The monomer–dimer gas on the bilayer triangular lattice with two types of bond

The infinite bilayer triangular lattice has sites A and B in each cell (r₁,r₂). With a bare letter meaning cell 0, the bonds of type 1 are the translates of A–A(1,0), A–A(0,1), A–A(1,−1) and A–B; those of type 2 are the translates of B–B(1,0), B–B(0,1) and B–B(1,−1). Dimers cover bonds, no two sharing a site, with activity 2z on type 1 and z on type 2, where z = 1. Bound the pressure p = lim (ln Z)/N per site.

Bounds are rounded outwards (lower ones down, upper ones up), and the gaps between them come from the printed numbers.

By Heilmann–Lieb the matching polynomial's roots are real, with squares x ≤ 4×12 = 48, as a path continues along bonds of total weight at most 12. So p is the mean of g(x) = ½ ln(1 + x), whose derivatives alternate in sign. By Godsil, ⟨xᵏ⟩ counts closed walks of length 2k on the tree of self-avoiding paths, each outward step weighted by its activity over z.

From A, the paths of 1, 2, … steps weigh 14, 156, 1572, 15132, 142476, and the closed walks of 2, 4, … steps 14, 14² + 6×2×12 + 2×6 = 352, 14³ + 2×14×156 + 6×2×12² + 2×6² + 1572 = 10484, then 338536 and 11460452.
From B, the paths of 1, 2, … steps weigh 8, 66, 630, 6222, 61086, and the closed walks of 2, 4, … steps 8, 8² + 2×12 + 6×7 = 130, 8³ + 2×8×66 + 2×12² + 6×7² + 630 = 2780, then 70450 and 2007320.
With four rings of 3 bonds per cell, of total weight 18, the mean first departs from that on the tree of all non-reversing paths at k = 3: 6686 − 6×18/2 = 6632.

For k = 0, 1, …, the moments mₖ = ⟨xᵏ⟩ begin 1, 11, 241, 6632, 204493, 6733886, 231138592, 8158854596. The means of (48 − x)xᵏ begin 37, 287, 4936, 113843, 3081778, 92087936.

A Gauss, Radau or Lobatto rule replaces the spectrum by a few weighted nodes with the same moments up to order K, fixing none, one or both ends of x's range as nodes. The others are the roots of a polynomial that is orthogonal under the weight which vanishes at those ends. The rule integrates a Hermite interpolant of g, whose remainder has one sign, so rules with a node at 0 give lower bounds and the others upper bounds.
K = 1: Lobatto gives (37/48) g(0) + (11/48) g(48), so p ≥ 0.445.
   Gauss gives g(11), so p ≤ 1.243.
K = 2: Radau gives (120/241) g(0) + (121/241) g(241/11), so p ≥ 0.786.
   Radau gives 0.9194 g(287/37) + (120/1489) g(48) ≈ 0.9975 + 0.1568, so p ≤ 1.155.
K = 3: Lobatto gives 0.42318 g(0) + 0.54177 g(4936/287) + 0.035047 g(48) ≈ 0 + 0.786 + 0.068, so p ≥ 0.854.
   Gauss, from the roots of 40x² − 1327x + 4957, gives 0.7272 g(4.290) + 0.2728 g(28.88) ≈ 0.6057 + 0.4634, so p ≤ 1.070.
K = 4: Radau, from the roots of 4957x² − 217037x + 1766463, gives 0.3248 g(0) + 0.5082 g(10.81) + 0.1670 g(32.98) ≈ 0 + 0.627 + 0.294, so p ≥ 0.921.
   Radau, from the roots of 33421x² − 931853x + 2769615, gives 0.6575 g(3.383) + 0.3261 g(24.50) + 0.01637 g(48) ≈ 0.486 + 0.528 + 0.032, so p ≤ 1.046.
K = 5: Lobatto, from the roots of x² − 38.8190x + 270.968, gives 0.29376 g(0) + 0.4915 g(9.125) + 0.20724 g(29.69) + 0.0075311 g(48) ≈ 0 + 0.5689 + 0.3548 + 0.0147, so p ≥ 0.938.
   Gauss, from the roots of 191231x³ − 10289351x² + 131726578x − 237502759, gives 0.5316 g(2.149) + 0.3528 g(16.38) + 0.1156 g(35.28) ≈ 0.305 + 0.504 + 0.208, so p ≤ 1.017.

Gaps are relative to the last row's midpoint, p ≈ 0.984, and K = 9 is skipped.
K | p ≥ | p ≤ | gap/p
6 | 0.960 | 1.009 | 5.0%
7 | 0.965 | 0.998 | 3.4%
8 | 0.973 | 0.995 | 2.2%
10 | 0.9791 | 0.9882 | 0.92%
These rules and 10 exact moments took 3 s. The Mayer series begins 11/2 − 241/4 + 3316/3 − 204493/8 ≈ −24511, with growing terms. At K = 8, knowing only x ≤ 96 gives p ≤ 0.996, and having no ceiling p ≤ 0.998, which multiply the gap by 1.0 and 1.1.

The covered share of the sites is ρ = ⟨zx/(1 + zx)⟩. Its derivatives in x alternate too, and the rules without the top node are Padé approximants. These are the first few.
ρ ≤ 11z/(1 + 11z) ≤ 0.9167
ρ ≥ 121z/(11 + 241z) ≥ 0.4801
ρ ≤ (440z + 4957z²)/(40 + 1327z + 4957z²) ≤ 0.8535
ρ ≥ (54527z + 1192770z²)/(4957 + 217037z + 1766463z²) ≥ 0.6272
K = 10 gives 0.728 ≤ ρ ≤ 0.761. The Bethe approximation, which ignores rings, gives p ≈ 0.9852, and that is not excluded by the bounds.